Grand potential of free fermions on the CdSO₄ net with two types of bond at T = 1

The infinite CdSO₄ net has sites A and B in each cell (r₁,r₂,r₃). With a bare letter meaning cell 0, the bonds of type 1 are the translates of A–B and A–B(0,0,−1); those of type 2 are the translates of A–A(0,1,0) and B–B(1,0,0). Spinless fermions hop with the one-particle matrix h, whose elements are −1 on type 1 and −2 on type 2, with site energies 2 on A and 0 on B measured from the chemical potential. With Boltzmann's constant 1, bound W = 1/2 − T ln 2 − Ω, where Ω is the grand potential per site.

Bounds are rounded outwards (lower ones down, upper ones up), and the gaps between them come from the printed numbers. The factor by which the site weights grow is rounded up to a multiple of 1/2.

Over h's eigenvalues ε, Ω = ⟨ε⟩/2 − T⟨ln 2cosh(ε/2T)⟩. So W is the mean of g(x) = ln cosh((1/2)√x) over the spectrum of x = h². As a sum of T ln(1 + x/ν²) over Matsubara frequencies ν, g has derivatives of alternating sign. The absolute entries of h map the site weights (3, 2) to (22, 14), at most 15/2 times as much, so x ≤ 225/4.

Summing the squares in a row of hᵏ gives the diagonal of h²ᵏ.
At A, h²: 3×2² + 2×1² = 14; h⁴: 14² + 2×8² + 2×4² + 10×2² + 2×1² = 398; h⁶: 64² + 2×56² + 2×24² + 2×23² + 6×8² + 28×4² + 4×2² + 2×1² = 13428; h⁸: 398² + 2×304² + 2×184² + 2×84² + 4×76² + 2×64² + 4×60² + 2×48² + 8×24² + 16×16² + 4×12² + 42×8² + 14×4² + 2×1² = 487558.
At B, h²: 2×2² + 2×1² = 10; h⁴: 10² + 2×4² + 10×2² + 2×1² = 174; h⁶: 2×32² + 2×23² + 6×8² + 27×4² + 6×2² + 2×1² = 3948; h⁸: 174² + 2×88² + 2×84² + 4×76² + 4×60² + 2×40² + 4×24² + 18×16² + 4×12² + 46×8² + 14×4² + 2×1² = 111238.

For k = 0, 1, …, the moments mₖ = ⟨xᵏ⟩ begin 1, 12, 286, 8688, 299398, 11114712, 433026988, 17460359040. The means of (225/4 − x)xᵏ begin 177/4, 389, 14799/2, 189302, 11452851/2, 192175562.

A Gauss, Radau or Lobatto rule replaces the spectrum by a few weighted nodes with the same moments up to order K, fixing none, one or both ends of x's range as nodes. The others are the roots of a polynomial that is orthogonal under the weight which vanishes at those ends. The rule integrates a Hermite interpolant of g, whose remainder has one sign, so rules with a node at 0 give lower bounds and the others upper bounds.
K = 1: Lobatto gives (59/75) g(0) + (16/75) g(225/4), so W ≥ 0.652.
   Gauss gives g(12), so W ≤ 1.070.
K = 2: Radau gives (71/143) g(0) + (72/143) g(143/6), so W ≥ 0.883.
   Radau gives 0.9324 g(1556/177) + 0.06762 g(225/4) ≈ 0.783 + 0.207, so W ≤ 0.990.
K = 3: Lobatto gives 0.4231 g(0) + 0.5493 g(19.02) + 0.02757 g(225/4) ≈ 0 + 0.824 + 0.084, so W ≥ 0.908.
   Gauss, from the roots of 71x² − 2628x + 11230, gives 0.7396 g(4.930) + 0.2604 g(32.08) ≈ 0.385 + 0.558, so W ≤ 0.943.
K = 4: Radau, from the roots of 5615x² − 277002x + 2536621, gives 0.3227 g(0) + 0.526705 g(12.1496) + 0.15063 g(37.183) ≈ 0 + 0.56876 + 0.35518, so W ≥ 0.923.
   Radau, from the roots of x² − 31.221x + 107.24, gives 0.66975 g(3.929) + 0.31798 g(27.29) + 0.012270 g(225/4) ≈ 0.286 + 0.612 + 0.038, so W ≤ 0.936.
K = 5: Lobatto, from the roots of x² − 43.781x + 346.15, gives 0.2920 g(0) + 0.51100 g(10.356) + 0.19153 g(33.425) + 0.005440 g(225/4) ≈ 0 + 0.4881 + 0.4215 + 0.0166, so W ≥ 0.9262.
   Gauss, from the roots of 272829x³ − 16648808x² + 241308015x − 504475444, gives 0.53832 g(2.5061) + 0.3622243 g(18.38473) + 0.099460 g(40.132) ≈ 0.153503 + 0.530429 + 0.246274, so W ≤ 0.9303.

Gaps are relative to the last row's midpoint, W ≈ 0.929, and some odd K are skipped.
K | W ≥ | W ≤ | gap/W
6 | 0.9278 | 0.9294 | 0.17%
7 | 0.92824 | 0.92881 | 0.061%
8 | 0.92845 | 0.92868 | 0.025%
10 | 0.928535 | 0.928569 | 0.0037%
12 | 0.9285479 | 0.9285532 | 0.00057%
14 | 0.92854995 | 0.92855080 | 9.1×10⁻⁵%
These rules and 14 exact moments took 0.2 s. The high-temperature series begins 3/2 − 143/96 + 181/60 − 2544883/322560 ≈ −4.863, with growing terms from the second on. At K = 8, knowing only x ≤ 225/2 gives W ≤ 0.92875, and having no ceiling W ≤ 0.92881, which multiply the gap by 1.3 and 1.6.

The derivatives of ½√x tanh(√x/2T) and of √x alternate too. At K = 14, the first gives the energy −0.841553 ≤ ⟨H − μN⟩ ≤ −0.841542 per site, hence for the entropy s = (⟨H − μN⟩ − Ω)/T, 0.280144 ≤ s ≤ 0.280156. The second gives −0.988 ≤ Ω ≤ −0.965 at T = 0.